Zero-point energy of singlet FGeCl with the exact kinetic energy

In singlet FGeCl, let ρ₁ and ρ₂ be the vectors from the central Ge to F and Cl, in units of 1.762 and 2.204 Å, and θ the angle between them. Put uᵢ = 1/|ρᵢ|, zᵢ = 1 − uᵢ and d = cos θ + 0.153. With the commonest isotopes and the centre of mass removed, in cm⁻¹,

H = −0.2858∇₁² − 0.09924∇₂² − (0.271∇₁ + 0.2167∇₂)² + V₁ + V₂ + (0.2858u₁² + 0.09924u₂²)(55800d² + 37600d³) + W,
V₁ = 297000z₁² − 370000z₁³ + 10000000z₁⁶,
V₂ = 252000z₂² − 342000z₂³ + 20000000z₂⁶,
W = 46000z₁z₂ − 1400z₁u₁d + 950z₂u₂d.

The potential was fitted to B3LYP/def2-TZVPP gradients near equilibrium, except for the sixth powers, which were added to keep each Vᵢ above most of its quadratic term. The rounded numbers define H. Bound the lowest of its levels E₀ ≤ E₁ ≤ … with zero angular momentum. All claims are about this model, not about experiment.

Bounds, including any figure marked "at least", are rounded outwards (lower ones down, upper ones up), and the coefficients of inequalities in the safe direction. Gaps and percentages come from the printed bounds.

Three steps lead to a solvable operator below H. The term with the sum of gradients is the central Ge atom's kinetic energy, which is nonnegative and is dropped. By Sturm's theorem V₁ ≥ 238000z₁² and V₂ ≥ 210000z₂². And completing squares, 46000z₁z₂ ≥ −18200z₁² − 29100z₂², −1400z₁u₁d ≥ −1150z₁² − 1500·0.2858u₁²d² and 950z₂u₂d ≥ −1520z₂² − 1500·0.09924u₂²d².

At zero angular momentum ψ depends only on the lengths ρᵢ and on c = cos θ, and on ρ₁ρ₂ψ each −∇ᵢ² acts as −∂²/∂ρᵢ² + uᵢ²L², with L² = −∂_c(1 − c²)∂_c. What is left therefore separates, since both bonds see the same angular operator L² + 54300d² + 37600d³. Its lowest levels λ are at least 229.16, 686.54 and 1140.71, as found in Legendre polynomials with the potential among high degrees replaced by its minimum.

Each bond is then a Kratzer problem k(−∂²/∂ρ² + λu²) + Dz², with levels D(1 − g/n²) for g = D/k and n = v + ½ + √(g + λ + ¼), v = 0, 1, …. For Ge–F, k = 0.2858 and D = 238000 − 18200 − 1150 = 218650, so g ≈ 765045 and the lowest has n − √g ≈ 0.631131 and an energy of at least 315.19. For Ge–Cl, k = 0.09924 and D = 210000 − 29100 − 1520 = 179380, so g ≈ 1807540 and the lowest has n − √g ≈ 0.585315 and an energy of at least 156.08. Adding the two bonds' energies at the same λ, for quanta (v₁, v₂, angular), gives E₀ ≥ 471.27 from (0, 0, 0), E₁ ≥ 646.93 from (0, 0, 1), E₂ ≥ 737.47 from (0, 1, 0) and E₃ ≥ 821.17 from (0, 0, 2) (300 ms).

That bound on E₀ is 147.0 under the best upper bound below, or 24% of E₀. In the best trial state below (uncertified), the central atom's kinetic energy accounts for 73.2 of it, the lowered stretching curves for 47.3 and the cross terms for 22.7; the other 3.8 is gained by relaxing the state.

Temple's inequality needs a bound on E₁ above E₀ ≈ 618.2, and 646.93 leaves a margin of only 29. Call the separable operator H₀. The levels of H₀ + t(H − H₀) rise with t, so a lower bound at one t holds at all larger t, and for H. If at some t a level's Ritz value is under the known bound on the next, Lehmann's method bounds that level and all lower ones from below. Starting from the separable state (0, 1, 0), with 520 functions (30 s):

t | known | Ritz value of the level beneath, at this t | new bounds
0.46 | E₂ ≥ 737.47 | 728.1 | E₁ ≥ 728

Now take ρ₁^910.2 exp(−909ρ₁) ρ₂^1314.2 exp(−1313ρ₂) (1 − cos θ)^115(1 + cos θ)^85 times a polynomial in ρ₁, ρ₂ and cos θ. All integrals are rational multiples of its norm (4.4 s). The Ritz energy ε is an upper bound, and with E₁ ≥ 728 and the variance σ², Temple's lower bound is ε − σ²/(728 − ε), provided that the denominator is positive.

degree | functions | ε | σ² | Temple's bound | gap/E₀
0 | 1 | 623 | 2906 | 595 | 4.5%
2 | 10 | 618.6 | 325.2 | 615.5 | 0.50%
4 | 35 | 618.254 | 10.14 | 618.161 | 0.015%
6 | 84 | 618.2483 | 0.2324 | 618.2461 | 0.00036%
8 | 165 | 618.248155 | 0.007764 | 618.248084 | 1.1×10⁻⁵%
10 | 286 | 618.248152 | 0.0003653 | 618.248148 | 6.5×10⁻⁷%

So 618.248148 ≤ E₀ ≤ 618.248152 for singlet FGeCl. The harmonic frequencies of this H are 653.33, 386.32 and 200.58, and half their sum, 620.115, is too high by at least 1.8. The best state has ⟨z₁⟩ = 0.00226, ⟨z₂⟩ = 0.00144 and ⟨d⟩ = −0.0024, uncertified.

Gaps and ratios use the printed bounds unless stated. Intermediate decimals and uncertified values are each rounded from full precision, but the half sum and the gain from relaxing use the printed ones. The final lower bound is the row of degree 10.